Ground-space overlaps and the gap of a 4-state chain with a matrix-product ground state

On an infinite chain with the states |0⟩, |1⟩, |2⟩, |3⟩, Ω has amplitudes ⋯A(s₁)A(s₂)⋯, where
A(0) = [[0,2], [0,1]]
A(1) = [[2,1], [0,0]]
A(2) = [[0,1], [−1,−1]]
A(3) = [[0,1], [1,1]]
In H = Σhᵢ, each h projects 2 adjacent sites on the kernel of their density matrix in Ω. Bound the bulk gap Δ.

All bounds are rounded outwards (lower ones down, upper ones up). Percentages come from the printed bounds.

The entries of A(s₁)A(s₂) give the 2-site states that occur in Ω:
(1,1): −2|02⟩ + 2|03⟩ + 4|11⟩ − |12⟩ + |13⟩ − |22⟩ + |23⟩ − |32⟩ + |33⟩
(1,2): 2|00⟩ − 2|02⟩ + 2|03⟩ + 5|10⟩ + 2|11⟩ + |12⟩ + 3|13⟩ + |20⟩ − |22⟩ + |23⟩ + |30⟩ − |32⟩ + |33⟩
(2,1): −|02⟩ + |03⟩ − 2|21⟩ + |22⟩ − |23⟩ + 2|31⟩ − |32⟩ + |33⟩
(2,2): |00⟩ − |02⟩ + |03⟩ − 3|20⟩ − |21⟩ − 2|23⟩ + 3|30⟩ + |31⟩ + 2|33⟩
They span 4 of 16 dimensions. Products of length 1 span all 2×2 matrices and 2 sites have exactly 4 zero-energy states. So on any longer stretch those differ only by their end indices, and Ω is the infinite chain's only one.

Lower bounds. Let εₘ be the least nonzero level of m consecutive terms with open ends. Terms more than 1 apart commute, so their products are ≥ 0, and ‖h‖ ≤ 1. Squaring the block and adding its translates, as Knabe did, then gives Δ ≥ (mεₘ − 1)/(m − 1). Gosset and Mozgunov's weights j(m + 1 − j) on the terms give (25/21)(ε₄ − 1/5) at m = 4. A semidefinite program also finds a γ for which H² − γH splits into positive m-term pieces and positive distant products, so Δ ≥ γ.
m | largest matrix | εₘ ≥ | Knabe | Gosset–Mozgunov | unknowns in the program | γ | seconds
2 | 64 | 0.6571 | 0.3142 | 0.3142 | 67 | 0.380 | 0.05
3 | 256 | 0.5858 | 0.3787 | 0.396 | 1830 | 0.4794 | 4
4 | 1024 | 0.5524 | 0.4032 | 0.419 | – | not run | 1

The transfer map E(X) = ΣA(s)XA(s)ᵀ is [[4,2,2,7], [0,0,0,2], [0,0,0,2], [2,2,2,3]] on X₁₁,X₁₂,X₂₁,X₂₂. From (x + 2)x(x − 1)(x − 8) = 0 its top eigenvalue is λ = 8, with left eigenvector L = [[4,3], [3,8]] and right R = [[8,1], [1,4]]. The next in modulus is −2, so the correlation length is 0.721.

Inner products of n-site ground states are entries of Eⁿ:
E²: [[30,22,22,57], [4,4,4,6], [4,4,4,6], [14,10,10,31]]
E³: [[234,174,174,469], [28,20,20,62], [28,20,20,62], [118,90,90,231]]
E⁴: [[1874,1406,1406,3741], [236,180,180,462], [236,180,180,462], [934,698,698,1879]]
E⁵: [[14978,11230,11230,29965], [1868,1396,1396,3758], [1868,1396,1396,3758], [7494,5626,5626,14967]]
They fix δ = ‖G_XY G_YZ − G_XYZ‖, where G projects on the zero-energy states of adjacent stretches X, Y, Z. Following Fannes, Nachtergaele and Werner, cover the chain by blocks XY of m terms, s = |X| = |Z| sites apart. Each is at least εₘ(1 − G), and those projectors add up to an operator with gap at least 1 − 2δ. Averaging over the s placements gives Δ ≥ (s/m)εₘ(1 − 2δ):
2+1+2 sites: δ ≤ 0.332, Δ ≥ (2/2)·0.6571·0.336 ≥ 0.220
2+2+2 sites: δ ≤ 0.0788, Δ ≥ (2/3)·0.5858·0.8424 ≥ 0.328
3+2+3 sites: δ ≤ 0.0719, Δ ≥ (3/4)·0.5524·0.8562 ≥ 0.354
Nachtergaele's martingale method instead sorts an excitation by the leftmost site Z at which it leaves the ground space. If YZ has n sites and m terms, X is infinite and δ√n < 1, then Δ ≥ εₘ(1 − δ√n)²/m:
∞+2+1 sites: δ ≤ 0.0757, δ√3 ≤ 0.132, Δ ≥ 0.6571·0.868²/2 ≥ 0.247
∞+3+1 sites: δ ≤ 0.0191, δ√4 ≤ 0.039, Δ ≥ 0.5858·0.961²/3 ≥ 0.180
∞+4+1 sites: δ ≤ 0.00476, δ√5 ≤ 0.011, Δ ≥ 0.5524·0.989²/4 ≥ 0.135

One site has density matrix [[144,66,−26,114], [66,160,−45,93], [−26,−45,98,−96], [114,93,−96,158]]/560. A single mode Σₓe^(ikx)(Oₓ − ⟨O⟩)Ω is orthogonal to Ω, so Δ is at most its energy f/S, where f and S are the Fourier sums over all x of ⟨O₀†HOₓ⟩ and of the connected Cₓ = ⟨O₀†Oₓ⟩. Cₓ and S come from unrounded values. The 9 best distinct bounds from the |s⟩⟨t|, with k the best multiple of π/2 or π/3 for each O:
O | ⟨O⟩ | C₀, C₁, C₂ | f | k | S | Δ ≤
|0⟩⟨0| | 9/35 | 234/1225, −333/9800, 0.0102 | 0.2224 − 0.01468 cos k | π | 2/7 | 0.830
|0⟩⟨1| | 33/280 | 0.272, −0.0139, −0.00284 | 0.359 − 0.0463 cos k | π/3 | 0.260 | 1.30
|0⟩⟨3| | 57/280 | 0.241, 0.0177, 0.00362 | 0.321 + 0.0291 cos k | 0 | 0.283 | 1.24
|1⟩⟨1| | 2/7 | 10/49, 3/49, −1/784 | 0.228 + 0.135 cos k | 2π/3 | 986/6643 | 1.09
|1⟩⟨2| | −9/112 | 0.169, 57/62720, −0.00372 | 0.2230 + 0.01661 cos k | 2π/3 | 0.1716 | 1.26
|1⟩⟨3| | 93/560 | 0.255, −0.00414, −0.00453 | 0.330 + 0.0364 cos k | 2π/3 | 0.266 | 1.18
|2⟩⟨2| | 7/40 | 231/1600, −89/5600, 0.00319 | 0.224 − 0.00916 cos k | π | 0.185 | 1.27
|2⟩⟨3| | −6/35 | 0.253, −0.0173, 0.00521 | 0.3480 − 0.01739 cos k | π | 0.3016 | 1.22
|3⟩⟨2| | −6/35 | 0.146, −0.0173, 0.00521 | 0.2296 − 0.02103 cos k | π | 0.1944 | 1.29
Optimizing a plane wave of one tensor that replaces the A's on 1, 2, 3, 4 sites (12, 48, 192, 768 parameters, 3 s) gives Δ ≤ 0.493, 0.4858, 0.4858, 0.4858 at k = π.

So 0.4794 ≤ Δ ≤ 0.4858, a width of 1.3% of the upper bound. Overlapping blocks reach 73% of the upper bound, and the martingale method 51%.